Three lower bounds compared for a hindered plane rotor

(a) A plane rotor has H = −d²/dθ² + V with V = −(1/5) cos θ + (1/10) cos 2θ, on 2π-periodic functions and in units of its rotational constant. E₀ is its lowest energy among states odd in θ. Bound E₀ by a solvable potential, by a factorization and by Temple's inequality.
(b) As in (a), with V = −(1/5) cos θ + (1/5) cos 2θ.

Bounds are rounded outwards (lower ones down, upper ones up), and energy variances are rounded up. Gaps, percentages and ratios of misses come from the rounded numbers as printed.

(a) Writing ψ = f(θ) sin θ turns H into −∇² + V on f, where ∇²f = f″ + 2f′ cot θ, with weight sin²θ, and V gains the constant 1. With c = cos θ ∈ [−1, 1] and the constant 1 included, V = c²/5 − c/5 + 9/10.

Without V, level n is n(n + 2). Since
  V − 17/20 = c²/5 − c/5 + 1/20 = (1/5)(c − 1/2)² ≥ 0
min–max gives E₀ ≥ 17/20.

For real W(θ), integrating ‖f′ + Wf‖² by parts gives H = A†A + U, with A = d/dθ + W and U = V + div W − W², where div W = W′ + 2W cot θ. As A†A ≥ 0, E₀ ≥ inf U, and a number lies under U if the difference can be written with no negative term. With W = (bc + a) sin θ, U = b²c⁴ + 2abc³ + (a² − b² + 4b + 1/5)c² + (−2ab + 3a − 1/5)c − a² − b + 9/10, and inf U is largest near a = 0.0651 and b = −0.0499. For W = (13/200 − c/20) sin θ,
  div W = −c²/5 + 39c/200 + 1/20 and W² = −c⁴/400 + 13c³/2000 − 69c²/40000 − 13c/2000 + 169/40000
  U = c⁴/400 − 13c³/2000 + 69c²/40000 + 3c/2000 + 37831/40000
  U − 189/200 = (1 − c)[(c + 1/5)²(1/200 − c/400) + (3c/8000 + 23/40000)] ≥ 0
so E₀ ≥ 189/200 = 0.945.

Let E₁ be the next level in this sector. Without V, level n is n(n + 2). Since
  V − 5/6 = c²/5 − c/5 + 1/15 = (1/5)(c − 1/2)² + 1/60 ≥ 0
min–max gives E₁ ≥ 3 + 5/6 = 23/6. If E₁ ≥ ρ, then (H − E₀)(H − ρ) ≥ 0, so a state of mean energy η < ρ and variance σ² gives Temple's bounds η − σ²/(ρ − η) ≤ E₀ ≤ η.

For f = 1 + c/15, (H − 1)f = c³/75 + 14c²/75 − c/150 − 1/10. Averaging over the normalized measure, ⟨cⁿ⁺²⟩/⟨cⁿ⟩ = (n + 1)/(n + 4) and odd moments vanish, so ⟨c²⟩ = 1/4, ⟨c⁴⟩ = 1/8 and ⟨c⁶⟩ = 5/64. Then
  ‖f‖² = ⟨c²/225 + 2c/15 + 1⟩ = 1/900 + 1 = 901/900
  (f, (H − 1)f) = ⟨c⁴/1125 + 29c³/1125 + 419c²/2250 − c/75 − 1/10⟩ = 1/9000 + 419/9000 − 1/10 = −4/75
  ‖(H − 1)f‖² = ⟨c⁶/5625 + 28c⁵/5625 + 13c⁴/375 − 29c³/5625 − 839c²/22500 + c/750 + 1/100⟩ = 1/72000 + 13/3000 − 839/90000 + 1/100 = 201/40000
so η = 1 + (−4/75)/(901/900) = 853/901 and σ² = (201/40000)/(901/900) − (48/901)² < 0.00219. Thus E₀ ≥ 853/901 − 0.00219/(23/6 − 853/901) > 0.94596.

So 0.94596 ≤ E₀ ≤ 0.94673, a gap of 0.070% of the height above the bottom of the well (1.10). Numerically (uncertified) E₀ ≈ 0.946454. On the same scale the lower bounds 0.85000, 0.94500 and 0.94596 miss it by 8.8%, 0.13% and 0.045%, and the upper by 0.025%. Here Temple's inequality comes 0.001454/0.000494 ≈ 2.9 times closer than the factorization.

(b) With c = cos θ ∈ [−1, 1] and the constant 1 included, V = 2c²/5 − c/5 + 4/5.

Without V, level n is n(n + 2). Since
  V − 31/40 = 2c²/5 − c/5 + 1/40 = (2/5)(c − 1/4)² ≥ 0
min–max gives E₀ ≥ 31/40.

With W = ac sin θ, U = a²c⁴ + (−a² + 4a + 2/5)c² − c/5 + 4/5 − a, and inf U is largest near a = −0.0492. For W = −(c/20) sin θ,
  div W = 1/20 − c²/5 and W² = c²/400 − c⁴/400
  U = c⁴/400 + 79c²/400 − c/5 + 17/20
  U − 399/500 = c⁴/400 + 79c²/400 − c/5 + 13/250 = (5/26)(c − 13/25)² + c⁴/400 + 27c²/5200 ≥ 0
so E₀ ≥ 399/500 = 0.798.

Without V, level n is n(n + 2). Since
  V − 3/4 = 2c²/5 − c/5 + 1/20 = (2/5)(c − 1/4)² + 1/40 ≥ 0
min–max gives E₁ ≥ 3 + 3/4 = 15/4.

For f = 1 + c/10, (H − 1)f = c³/25 + 19c²/50 + 2c/25 − 1/5. Averaging over the normalized measure, ⟨cⁿ⁺²⟩/⟨cⁿ⟩ = (n + 1)/(n + 4) and odd moments vanish, so ⟨c²⟩ = 1/4, ⟨c⁴⟩ = 1/8 and ⟨c⁶⟩ = 5/64. Then
  ‖f‖² = ⟨c²/100 + c/5 + 1⟩ = 1/400 + 1 = 401/400
  (f, (H − 1)f) = ⟨c⁴/250 + 39c³/500 + 97c²/250 + 3c/50 − 1/5⟩ = 1/2000 + 97/1000 − 1/5 = −41/400
  ‖(H − 1)f‖² = ⟨c⁶/625 + 19c⁵/625 + 377c⁴/2500 + 28c³/625 − 91c²/625 − 4c/125 + 1/25⟩ = 1/8000 + 377/20000 − 91/2500 + 1/25 = 903/40000
so η = 1 + (−41/400)/(401/400) = 360/401 and σ² = (903/40000)/(401/400) − (41/401)² < 0.0121. Thus E₀ ≥ 360/401 − 0.0121/(15/4 − 360/401) > 0.8935.

So 0.8935 ≤ E₀ ≤ 0.8978, a gap of 0.38% of the height above the bottom of the well (1.12). Numerically (uncertified) E₀ ≈ 0.89562. On the same scale the lower bounds 0.7750, 0.7980 and 0.8935 miss it by 11%, 8.7% and 0.19%, and the upper by 0.19%. Here Temple's inequality comes 0.09762/0.00212 ≈ 46 times closer than the factorization.